Bounds on He₄⁶⁺ (butterfly, R = 1.25 bohr) carried over from other molecules

Two electrons move in the continuum around fixed nuclei: two equilateral triangles of side R share the edge He(1)–He(2) and have their tips at He(3) and He(4), with a dihedral angle of 120°, where R = 1.25. In atomic units Ĥ = h₁ + h₂ + 1/r₁₂, with h = −∇²/2 − 2/r_He(1) − 2/r_He(2) − 2/r_He(3) − 2/r_He(4). Energies omit the nuclear repulsion, 5·4/1.25 + 4/1.875 ≈ 18.133. The point group is C2v, with He(1) at (0.63, 0, −0.27), He(2) at (−0.63, 0, −0.27), He(3) at (0, 0.94, 0.27) and He(4) at (0, −0.94, 0.27). How well do certified results for other charges and sizes bound the energy E of its lowest singlet and triplet, with no new integral?

Bounds are rounded outwards (lower ones down, upper ones up), with L/κ and its weighted sum rounded down and the cost of missing charge up. Percentages come from the printed numbers.

Let another molecule have the certified lower bound L, and fit on some of these centres when enlarged κ times. Scaling gives κT − ΣZ/r + 1/r₁₂ ≥ L/κ with its charges Z, where T is the kinetic energy. Averaging over equivalent placings shares those charges out. From a library of solved molecules of comparable charge and size, a linear program picks some, with weights w that use no more repulsion than Ĥ has (Σw ≤ 1), and leave a share t = 1 − Σwκ ≥ 0 of T. If charges totalling z are missing once w is rounded down, they and tT are bounded like a hydrogenic atom, which costs z²/t for singlets and 5z²/(8t) for triplets. Then E is at least Σ wL/κ less that cost. Each row names a molecule, its charges and the centres that it is put on, and κ is the first two centres' distance here over that in the molecule (rounded up if irrational).

singlets of diatomics | L | κ | Z at He(1) | Z at He(3) | L/κ | w
B₂⁸⁺ (5, 5) on He(1), He(2) | −34.558 | 1.25/1 = 1.25 | 5 | 0 | −27.647 | 0.4
C₂¹⁰⁺ (6, 6) on He(3), He(4) | −44.857 | 1.875/1.25 = 1.5 | 0 | 6 | −29.905 | 1/3
weighted sum |  | 1 | 2 | 2 | −21.0272 | 11/15

No charge is missing, so E ≥ −21.0272.

singlets of up to three centres | L | κ | Z at He(1) | Z at He(3) | L/κ | w
B₂⁸⁺ (5, 5) on He(3), He(4) | −34.558 | 1.875/1 = 1.875 | 0 | 5 | −18.431 | 0.2
He₃⁴⁺ (2, 2, 2) on He(1), He(2), He(3) | −8.049 | 1.25/2 = 0.625 | 2 | 1 | −12.879 | 0.48
Li₃⁷⁺ (3, 3, 3) on He(1), He(2), He(3) | −17.318 | 1.25/1.5 = 5/6 | 3 | 1.5 | −20.782 | 0.24
Be₃¹⁰⁺ (4, 4, 4) on He(1), He(2), He(3) | −38.735 | 1.25/0.8 = 1.5625 | 4 | 2 | −24.791 | 0.08
weighted sum |  | 1 | 2 | 2 | −16.8391 | 1

No charge is missing, so E ≥ −16.8391.

singlets of up to four centres | L | κ | Z at He(1) | Z at He(3) | L/κ | w
He₂H₂⁴⁺ (1, 1, 2, 2) on He(1), He(2), He(3), He(4) | −8.427 | 1.25/1.5 = 5/6 | 1 | 2 | −10.113 | 0.666
Be₃¹⁰⁺ (4, 4, 4) on He(1), He(2), He(3) | −38.735 | 1.25/0.8 = 1.5625 | 4 | 2 | −24.791 | 0.197
Be₃¹⁰⁺ (4, 4, 4) on He(1), He(2), He(3) | −29.317 | 1.25/1.25 = 1 | 4 | 2 | −29.317 | 0.135
weighted sum |  | 0.9978125 | 1.994 | 1.996 | −15.5769 | 0.998

With z = 2·0.006 + 2·0.004 and t = 0.0021875, E ≥ −15.5769 − 0.1829 = −15.7598. From above, the library's best singlet trial function for this shape, that of He₂H₂⁴⁺ (2, 2, 1, 1) on He(1), He(2), He(3), He(4), with κ = 5/6, has T ≤ 3.436, 1/r₁₂ ≤ 0.889 and Σ1/r ≥ 2.635 at He(1)/He(2) and 1.493 at He(3)/He(4), so E ≤ 3.436/(5/6)² + (0.889 − 4·2.635 − 4·1.493)/(5/6) ≤ −13.799.

triplets of diatomics | L | κ | Z at He(1) | Z at He(3) | L/κ | w
B₂⁸⁺ (5, 5) on He(1), He(2) | −34.001 | 1.25/1 = 1.25 | 5 | 0 | −27.201 | 0.4
C₂¹⁰⁺ (6, 6) on He(3), He(4) | −44.837 | 1.875/1.25 = 1.5 | 0 | 6 | −29.892 | 1/3
weighted sum |  | 1 | 2 | 2 | −20.8444 | 11/15

No charge is missing, so E ≥ −20.8444.

triplets of up to three centres | L | κ | Z at He(1) | Z at He(3) | L/κ | w
Be₂⁶⁺ (4, 4) on He(3), He(4) | −20.686 | 1.875/1.5 = 1.25 | 0 | 4 | −16.549 | 1/9
B₂⁸⁺ (5, 5) on He(3), He(4) | −32.235 | 1.875/1.25 = 1.5 | 0 | 5 | −21.490 | 1/9
He₃⁴⁺ (2, 2, 2) on He(1), He(2), He(3) | −7.643 | 1.25/2 = 0.625 | 2 | 1 | −12.229 | 5/9
Be₃¹⁰⁺ (4, 4, 4) on He(1), He(2), He(3) | −35.182 | 1.25/0.8 = 1.5625 | 4 | 2 | −22.517 | 2/9
weighted sum |  | 1 | 2 | 2 | −16.0243 | 1

No charge is missing, so E ≥ −16.0243.

triplets of up to four centres | L | κ | Z at He(1) | Z at He(3) | L/κ | w
He₂H₂⁴⁺ (1, 1, 2, 2) on He(1), He(2), He(3), He(4) | −8.146 | 1.25/1.5 = 5/6 | 1 | 2 | −9.776 | 0.666
Be₃¹⁰⁺ (4, 4, 4) on He(1), He(2), He(3) | −35.182 | 1.25/0.8 = 1.5625 | 4 | 2 | −22.517 | 0.197
Be₃¹⁰⁺ (4, 4, 4) on He(1), He(2), He(3) | −28.469 | 1.25/1.25 = 1 | 4 | 2 | −28.469 | 0.135
weighted sum |  | 0.9978125 | 1.994 | 1.996 | −14.7900 | 0.998

With z = 2·0.006 + 2·0.004 and t = 0.0021875, E ≥ −14.7900 − 0.1143 = −14.9043. From above, the library's best triplet trial function for this shape, that of He₂H₂⁴⁺ (1, 1, 2, 2) on He(1), He(2), He(3), He(4), with κ = 5/6, has T ≤ 4.117, 1/r₁₂ ≤ 0.511 and Σ1/r ≥ 1.513 at He(1)/He(2) and 2.436 at He(3)/He(4), so E ≤ 4.117/(5/6)² + (0.511 − 4·1.513 − 4·2.436)/(5/6) ≤ −12.413.

Solving this system directly shows the losses. In brackets is each bound's distance from the direct upper bound, relative to the ionization energy (the ion's ground energy, from a separate trial function, less this level's upper bound: −7.641 + 14.180 = 6.539 for ¹A₁, −7.641 + 12.887 = 5.246 for ³B₂):

spin | direct enclosure | direct, without electron repulsion | carried lower bounds | carried upper bound
singlet | [−14.1800234, −14.1800042] | −15.292 (17%) | −21.0272 (105%), −16.8391 (41%), −15.7598 (24%) | −13.799 (5.8%)
triplet | [−12.8879100, −12.8878915] | −13.628 (14%) | −20.8444 (152%), −16.0243 (60%), −14.9043 (38%) | −12.413 (9.1%)